The magnetization curve of the spin-1 Ising–Heisenberg two-leg ladder with biquadratic exchange

Each cell n ∈ ℤ has spins aₙ and bₙ of length 1 (ħ = 1), and

H = H₀ − h Sᶻ_total, with H₀ = Σₙ [aₙ·aₙ₊₁ + bₙ·bₙ₊₁ + 2 aᶻₙbᶻₙ + (aₙ·aₙ₊₁)² + (bₙ·bₙ₊₁)²].

Bound M, the ground state's Sᶻ per cell, for h ≥ 0.

Bounds on energies, M and h are rounded outwards (lower ones down, upper ones up). Widths come from the printed bounds.

Let e(h) be the ground-state energy per cell. At h = 1.5, the translates of

K = a₁·a₂ + b₁·b₂ + aᶻ₁bᶻ₁ + aᶻ₂bᶻ₂ + (a₁·a₂)² + (b₁·b₂)² − 0.75 aᶻ₁ − 0.75 aᶻ₂ − 0.75 bᶻ₁ − 0.75 bᶻ₂

add up to H. The lowest sectors of K begin at 0.514 for total Sᶻ = −1 (16 states), −0.828 for 0 (19), −0.986 for 1 (16) and (2 − √17)/2 ≈ −1.062 for 2 (10). So e(1.5) ≥ −1.062.

Below, L ≤ e comes in the same way from clusters of up to seven spins, with optimized weights. These are separate certificates, which are not printed, and L(1.5) = −0.493 improves on the bound from K. A matrix-product state with ⟨H₀⟩ ≤ ε and magnetization m (both rounded safely) gives e ≤ U = ε − hm, rounded up. Reversing all spins shows that M ≥ 0 for h > 0. A ground state at h is a trial state at h′, so (h′ − h)M ≤ U(h) − L(h′), and the best h′ on each side gives the last column. A cluster certificate proves M = 2 for h > 6.001.

h | ε | m | U | L | proved M
0 | −0.2037 | 0 | −0.2037 | −0.289 | within ±0.17
0.5 | −0.2037 | 0 | −0.2037 | −0.307 | 0 to 0.29
1 | −0.2037 | 0 | −0.2037 | −0.368 | 0 to 0.56
1.5 | 0.5019 | 0.5 | −0.2481 | −0.493 | 0 to 0.95
2 | 0.8477 | 0.6889 | −0.5301 | −0.763 | 0.16 to 1.24
2.5 | 1.7756 | 1.1096 | −0.9984 | −1.19 | 0.50 to 1.37
3 | 1.9927 | 1.1887 | −1.5734 | −1.763 | 0.81 to 1.44
3.5 | 2.246 | 1.2666 | −2.1871 | −2.388 | 0.99 to 1.49
4 | 2.5562 | 1.3492 | −2.8406 | −3.051 | 1.10 to 1.56
4.5 | 2.9521 | 1.4423 | −3.5382 | −3.745 | 1.18 to 1.63
5 | 3.4762 | 1.5524 | −4.2858 | −4.452 | 1.26 to 1.72
5.5 | 4.2341 | 1.6964 | −5.0961 | −5.167 | 1.36 to 1.81
6 | 6.00001 | 2 | −5.99999 | −6.00001 | 1.66 to 2
6.5 | 6 | 2 | −7 | −7 | 2

The trial states stay at m ≈ 0 from h = 0 to 1, but with U − L up to 0.1643 there, M is held only loosely. The trial state at h = 0 has, averaged over n, ⟨aₙ·aₙ₊₁⟩ = −0.952, ⟨bₙ·bₙ₊₁⟩ = −0.952, ⟨aᶻₙbᶻₙ⟩ = −0.920, ⟨(aₙ·aₙ₊₁)²⟩ = 1.770 and ⟨(bₙ·bₙ₊₁)²⟩ = 1.770.

At h = 0.5, the rows 0 and 1.5 give (−0.289 + 0.2037)/0.5 ≤ M ≤ (−0.2037 + 0.493)/1. That interval depends on the cluster (a run of sites in the order a₁, b₁, a₂, …) as follows.

best of up to three clusters of each length, by the sum of both L | L(0) | L(1.5) | M(0.5) | width, as a part of saturation | time
a₁…b₂ | −0.829 | −1.062 | 0 to 0.86 | 43% | 0.05 s
a₁…a₃ | −0.607 | −0.897 | 0 to 0.70 | 35% | 0.4 s
a₁…b₃ | −0.433 | −0.523 | 0 to 0.32 | 16% | 0.7 s
first table (up to 7 spins) | −0.289 | −0.493 | 0 to 0.29 | 15% | 2 s

The rounded table can't prove an exactly flat plateau, but it limits how wide one can be. A state of magnetization M has ⟨H₀⟩ ≥ L + hM for every row of the first table. To be a ground state it must lie at or below every trial energy, which is possible only between the fields listed here for chosen values of M.

M | ⟨H₀⟩ ≥ | lowest h | highest h
0 | −0.289 | 0 | (0.5019 + 0.289)/0.5 ≤ 1.59
1 | 1.31 | (1.31 − 0.5019)/(1 − 0.5) ≥ 1.61 | (2.246 − 1.31)/(1.2666 − 1) ≤ 3.52